A donor in a flat parabolic wire and a perpendicular magnetic field

The confinement has ω_x = 1, and B = 0.5 lies along z. In effective atomic units and without spin, H = ½(p + A)² + ½x² − 1/r, with A = (0, ½x). Enclose E, the lowest level with even parity under (x, y) → (−x, −y), in the 2D continuum.

Bounds, including intermediate ones, are rounded outwards (lower ones down, upper ones up), and each ε up to which W ≥ 0 is proved is rounded down. Gaps and percentages come from the printed numbers.

Expanded, H = H₀ − 1/r with H₀ = ½p² + 0.625x² + ½x p_y. Its normal modes have Ω⁴ − 1.25Ω² = 0, or Ω = 0 and 1.118. So its spectrum in the sector starts at E₀ ≈ 0.5590.

By the diamagnetic inequality, 0.49(p + A)² − 1/r ≥ −2/0.98. The rest of H is at least 0.070, so E ≥ −1.971. Giving 0.395p² to the attraction puts its level n = 1/2 at −2/0.79. Then H₀ − 0.395p² has Ω⁴ − 0.2625Ω² = 0, or Ω = 0 and 0.5123, so it's at least 0.256. Together, E ≥ −2.276. From above, the trial function e^(−λr) with n, m = 1/2, 0 has ⟨H⟩ = 0.5λ² − 2λ + 0.46875/λ², and λ = 2.1 gives E ≤ −1.888.

To prove E ≥ ε, show that H − ε has no negative eigenvalue. For a share t of the kinetic energy, write H − ε = [t(p² + λ²)/2 − 1/r] + W. The bracket is diagonal in the Sturmians, which are Coulomb functions with the common exponent λ and ⟨1/r⟩ = 1. Its entries are tλn − 1, with n = radial nodes + |m| + ½, so only the first few are negative. If W ≥ 0, then W ≥ WP(PWP)⁻¹PW for any projector P (Aronszajn), and with P on a few Sturmians that leaves a finite matrix. For one function φ, with w = ⟨s, Wφ⟩ on each Sturmian s, the determinant changes sign, so that one negative eigenvalue is lifted, if ⟨φ, Wφ⟩ + Σw²/(tλn − 1) < 0. Sturmians left out of a table have w = 0.

Take t = 0.79, λ = 2.2 and ε = −1.914. Then H₀ − 0.395p² has Ω⁴ − 0.2625Ω² = 0, or Ω = 0 and 0.51235, so it's at least 0.25617. That is at least ε + tλ²/2 = −0.0022, so W ≥ 0. For the single Sturmian φ with n, m = 1/2, 0,
  Wφ = [0.231/r − 0.506 + 0.625x² + ½x p_y]φ.
The table has each operator's element between s and φ at λ = 1. By scaling, w is their sum with the weights −0.506/2.2 = −0.23, 0.625/2.2³ ≈ 0.058696 and 0.5/2.2 ≈ 0.22727, plus 0.231 for s = φ.
s (n, m) | overlap | x² | x p_y | w | tλn − 1 | w²/(tλn − 1)
1/2, 0 | 1/2 | 3/8 | 0 | 0.13801 | −0.131 | −0.14540
3/2, 0 | −1/2 | −9/8 | 0 | 0.048967 | 1.607 | 0.0014921
5/2, 0 | 0 | 9/8 | 0 | 0.066033 | 3.345 | 0.00130
5/2, 2 | 0 | 5√6/16 | √6/8 | 0.11452 | 3.345 | 0.0039207
5/2, −2 | 0 | 5√6/16 | −√6/8 | −0.024657 | 3.345 | 1.82e-4
7/2, 0 | 0 | −3/8 | 0 | −0.022011 | 5.083 | 9.53e-5
7/2, 2 | 0 | −√30/16 | 0 | −0.020093 | 5.083 | 7.94e-5
7/2, −2 | 0 | −√30/16 | 0 | −0.020093 | 5.083 | 7.94e-5
The last column and ⟨φ, Wφ⟩ = 0.13801 add up to −2.4e-4 < 0. That lifts the bracket's only negative entry, so E ≥ −1.914.

Now P takes all Sturmians with n ≤ N. The upper bound is Rayleigh–Ritz's in the same shells, with its own λ, and both are checked in interval arithmetic.
N | functions | λ | t | lower | upper | gap/binding | seconds, given λ
1/2 | 1 | 2.3 | 0.8 | −1.9092 | −1.888 | 0.0086 | 0.01
3/2 | 2 | 2.4 | 0.758 | −1.9086 | −1.892 | 0.0067 | 0.01
5/2 | 5 | 2.4 | 0.757 | −1.90608 | −1.90515 | 3.8e-4 | 0.01
9/2 | 13 | 2.4 | 0.757 | −1.905922 | −1.905882 | 1.6e-5 | 0.02
13/2 | 25 | 2.4 | 0.757 | −1.9059114 | −1.9059071 | 1.7e-6 | 0.02
19/2 | 50 | 2.4 | 0.75 | −1.90590948 | −1.90590934 | 5.7e-8 | 0.02
With E₀ ≈ 0.559016994, the binding energy obeys 2.46492633 ≤ E₀ − E ≤ 2.46492648, and relative gaps use its lower end. The earlier lower bounds fall short of the best upper one by 2.6% (diamagnetic inequality), 15% (shared kinetic energy) and 0.33% (one-function projection).

Perturbation theory from −2 adds 15/128 at first order, and −0.01516 (|m| = 0) and −0.01982 (|m| = 2) at second order. Its total, −1.9178, is below the best lower bound by 0.48% of the binding energy.

At N = 9/2 and λ = 2.4, a small t leaves more Sturmians with tλn < 1, and a large t makes W ≥ 0 fail sooner:
t | 1/(tλ) | W ≥ 0 is proved up to ε = | lower
0.08 | 5.21 | 0.305 | −1.9129
0.2 | 2.08 | −0.076 | −1.90617
0.4 | 1.04 | −0.719 | −1.905991
0.757 | 0.550 | −1.905 | −1.905922
0.77 | 0.541 | −1.9496 | −1.9496

The best Ritz function's moments (uncertified), with the first trial's in brackets, are ⟨1/r⟩ ≈ 4.16 (4.20), ⟨x²⟩ ≈ 0.152 (0.170), ⟨y²⟩ ≈ 0.173 (0.170) and ⟨L_z⟩ ≈ 0.00486 (0). The weights of abs(m) = 0, 2 and 4 are 0.9971, 0.0028 and 3.8e-5.

Other levels, bounded the same way:
sector | level | lower | upper | level − E ≥ | ≤
odd m | 1 | 0.1464 | 0.1465 | 2.0523 | 2.0525

Varying B:
B | E₀ | binding at least | at most
0.175 | 0.5076 | 2.4224 | 2.4225
0.35 | 0.5297 | 2.4408 | 2.4409
0.5 | 0.5590 | 2.4649 | 2.4650
0.7 | 0.6103 | 2.5066 | 2.5067